Weighted cluster bounds for the Falicov–Kimball model on a chain with four-rings and four sites per cell at n = 1

Spin-½ electrons move on an infinite one-dimensional lattice with sites A, B, C and D in each cell. Each cell's bonds, with the far end's cell offset in brackets, are of four types:
  α: A–D
  β: B–D, C–D
  γ: A–A(1)
  δ: D–D(1)
Coordination numbers are 3 for A, 1 for B and C, and 5 for D.

  H = −Σ_bonds t↑ T↑_ij + Σ_sites (U/2) q_i²,

with T↑_ij = c†_i↑ c_j↑ + h.c. and q_i = n_i − 1. Here t↑ = 1 and U = 4. There is n = 1 electron per site, with any magnetization, and e is the ground-state energy per site. How well do clusters of 2 to 8 sites bound e from below?

Bounds are rounded outwards (lower ones down, upper ones up), and levels are rounded down unless marked “about”. Unless stated otherwise, gaps and percentages come from the printed numbers.

Single bonds. Sharing each site's terms equally among its bonds writes H as a sum of two-site operators h.
  α, 1 per cell (1 = A, 2 = D): h = −T↑_12 + (2/3) q_1² + 0.4 q_2². With N = 0 to 4 electrons the lowest levels are 16/15, 8/15 − (1/15)√229 ≥ −0.4756, −0.6, 8/15 − (1/15)√229 ≥ −0.4756 and 16/15.
  β, 2 per cell (1 = B, 2 = D): h = −T↑_12 + 2 q_1² + 0.4 q_2². The levels are 2.4, 1.2 − 0.2√41 ≥ −0.0807, 1.2 − 0.2√61 ≥ −0.3621, 1.2 − 0.2√41 ≥ −0.0807 and 2.4.
  γ, 1 per cell (1 = A, 2 = A): h = −T↑_12 + (2/3)(q_1² + q_2²). The levels are 4/3, −1/3, 2/3 − (1/3)√13 ≥ −0.5352, −1/3 and 4/3.
  δ, 1 per cell (1 = D, 2 = D): h = −T↑_12 + 0.4(q_1² + q_2²). The levels are 0.8, −0.6, 0.4 − 0.2√29 ≥ −0.6771, −0.6 and 0.8.
The minima add, so e ≥ [−0.6 + 2 × (−0.3621) − 0.5352 − 0.6771]/4 ≥ −0.6342.

Upper bounds come from trial states. Uncorrelated sites, filled at random so as to minimize just the on-site terms, have energy 0. A Hartree–Fock state in a doubled cell (local spins up to 0.48, hardly any net spin, densities that differ by up to 0.29 on equivalent sites) gives e ≤ −0.2406. A matrix-product state of bond dimension 16 gives e ≤ −0.2205, with Sᶻ = 1/2 per cell. A gap is the distance from a lower bound to −0.2406, relative to the energy 0.2406 gained over the uncorrelated sites.

Anderson's clusters. Averaging a ground state over the lattice's symmetries keeps its energy and gives equivalent terms equal means. The equivalent sites are B ~ C. So if a cluster operator h has the same total coefficient, for each type of term, as one cell of H − μ Σ q_i, then 4e = ⟨h⟩, which is at least the lowest level λ of h over all sectors of particle number and Sᶻ. Each bound has its own best μ, and a cluster's means refer to a mixture of the lowest states of h with the right density. Several clusters (I, II, …) may share h, and then their λ add. In equal sharing, each of them counts once for every symmetric copy that it has per cell. The table gives the lower bound on e when each total is shared equally, and when the shares are optimized. Sites are named by position, so B1 is site B of cell 1.
row | sites | shape | bonds | largest sector | equal weights | optimized | gap | seconds
(a) | A0 B0 D0; A0 D0 A1; A0 D0 D1 | path; path; path | 1α 1β; 1α 1γ; 1α 1δ | 9 | −0.5369 | −0.4511 | 87% | 0.2
(b) | A0 B0 D0; B0 D0 D1; A0 A1 A2 | path; path; path | 1α 1β; 1β 1δ; 2γ | 9 | −0.4864 | −0.4498 | 87% | 0.1
(c) | A0 D0 A1 D1; A0 B0 C0 D0 | 4-ring; star | 2α 1γ 1δ; 1α 2β | 36 | −0.4395 | −0.4069 | 69% | 0.1
(d) | A0 B0 D0 A1; B0 C0 D0 D1 | path; star | 1α 1β 1γ; 2β 1δ | 36 | −0.4420 | −0.3762 | 56% | 0.2
(e) | A0 B0 D0 A1 D1 | 4-ring, one dangling site | 2α 1β 1γ 1δ | 100 | −0.3778 | −0.3572 | 48% | 0.1
(f) | A0 B0 C0 D0 A1 D1 | 4-ring, two dangling sites | 2α 2β 1γ 1δ | 400 | −0.3445 | −0.3219 | 34% | 0.4
(g) | A0 D0 A1 B1 D1 A2 | 4-ring, two dangling sites | 2α 1β 2γ 1δ | 400 | −0.3604 | −0.3192 | 33% | 1
(h) | A0 D0 A1 B1 D1 A2 D2 | two 4-rings, one dangling site | 3α 1β 2γ 2δ | 1225 | −0.3449 | −0.2890 | 20% | 2
(i) | A0 D0 A1 B1 C1 D1 D2 | 4-ring, three dangling sites | 2α 2β 1γ 2δ | 1225 | −0.3389 | −0.2899 | 20% | 2
(j) | A0 D0 A1 B1 C1 D1 A2 D2 | two 4-rings, two dangling sites | 3α 2β 2γ 2δ | 4900 | −0.3135 | −0.2529 | 5.1% | 8
With equal weights (h) loses to some smaller cluster. Optimized, (h) with 7 sites beats every equal-weight row.

Number the sites as listed, from 1. Row (a) has bonds α 13, β 23 in I, α 12, γ 13 in II and α 12, δ 23 in III. Its optimized weights, at μ = 0, round to
  h on I = −0.15 T↑_13 − 2 T↑_23 + 4 q_2² + 0.04 q_3².
  h on II = −0.43 T↑_12 − T↑_13 + 2 q_1².
  h on III = −0.42 T↑_12 − T↑_23 + 1.96 q_2².
With 0, 1, 2, … electrons the lowest levels are about 4.04, −0.795, −0.844, −0.844, −0.844, −0.795, 4.04 on I; 2.00, −0.478, −0.478, −0.478, −0.478, −0.478, 2.00 on II; 1.96, −0.482, −0.482, −0.482, −0.482, −0.482, 1.96 on III. The proved minima give e ≥ [−0.8444 − 0.4782 − 0.4818]/4 = −0.4511.

Row (f) has bonds α 14 56, β 24 34, γ 15, δ 46. Its optimized weights, at μ = 0, round to
  h = −0.6 T↑_14 − 0.4 T↑_56 − 2(T↑_24 + T↑_34)/2 − T↑_15 − T↑_46 + 0.4 q_1² + 1.6 q_5² + 4(q_2² + q_3²)/2 + 2 q_4².
The levels are about 8.00, 4.35, 2.15, 0.15, −1.03, −1.287, −1.287, −1.287, −1.03, 0.15, 2.15, 4.35, 8.00. The proved minimum gives e ≥ −1.2874/4 ≥ −0.3219.

Row (g) has bonds α 12 35, β 45, γ 13 36, δ 25. Its optimized weights, at μ = 0, round to
  h = −0.11 T↑_12 − 0.89 T↑_35 − 2 T↑_45 − 0.54 T↑_13 − 0.46 T↑_36 − T↑_25 + 2 q_3² + 4 q_4² + 2 q_5².
The levels are about 8.00, 2.64, 0.14, −1.19, −1.277, −1.277, −1.277, −1.277, −1.277, −1.19, 0.14, 2.64, 8.00. The proved minimum gives e ≥ −1.2768/4 = −0.3192.

Row (h) has bonds α 12 35 67, β 45, γ 13 36, δ 25 57. In its certificate, at μ = 0, h is the sum over rows of the coefficient times the average of the operators.
operators | equal share | mean at equal shares (uncertified) | optimized coefficient, rounded
T↑_ij on α bonds, total −1:
  T↑_12, T↑_67 | 2/3 | 0.34 | −0.08
  T↑_35 | 1/3 | 0.14 | −0.92
q_i² on A, total 2:
  q_1², q_6² | 2/3 | 0.10 | 0.17
  q_3² | 1/3 | 0.14 | 1.83
q_i² on D, total 2:
  q_2², q_7² | 2/3 | 0.07 | 0
  q_5² | 1/3 | 0.18 | 2
The terms that leave no choice add −2 T↑_45 − (T↑_13 + T↑_36)/2 − (T↑_25 + T↑_57)/2 + 4 q_4².
The levels are about 8.00, 2.66, 0.29, −0.90, −1.05, −1.156, −1.156, −1.156, −1.156, −1.156, −1.05, −0.90, 0.29, 2.66, 8.00. The proved minimum gives e ≥ −1.1557/4 ≥ −0.2890. Equal weights let ⟨T↑_12⟩ exceed ⟨T↑_35⟩ by 0.20, and the optimum brings both to about 0.29.

Reweighting (h) gains 0.0559, or 54% of its gap at equal weights. By the unrounded bounds of separate runs, reweighting only q_i² gives 39% of that gain, only T↑_ij gives 8% and only q_i gives under 1%. Reweighting all but q_i² gives 8%, all but T↑_ij gives 39% and all but q_i gives over 99%.

The gap 0.0484 of (h) splits among the terms of H by the difference of their uncertified means:
term | coefficient per site | mean in the bound | in the best trial state | part of the gap
T↑_ij on α bonds | −0.25 | 0.294 | 0.277 | 0.004
T↑_ij on β bonds | −0.5 | 0.493 | 0.356 | 0.069
T↑_ij on γ bonds | −0.25 | 0.393 | 0.340 | 0.013
T↑_ij on δ bonds | −0.25 | 0.296 | 0.261 | 0.009
q_i² on A | 0.5 | 0.114 | 0.095 | −0.010
q_i² on B and C | 1 | 0.072 | 0.038 | −0.034
q_i² on D | 0.5 | 0.150 | 0.144 | −0.003

Result: −0.2529 ≤ e ≤ −0.2406, a gap of 5.1%. The lower bound comes from row (j), by a separate certificate that is not shown.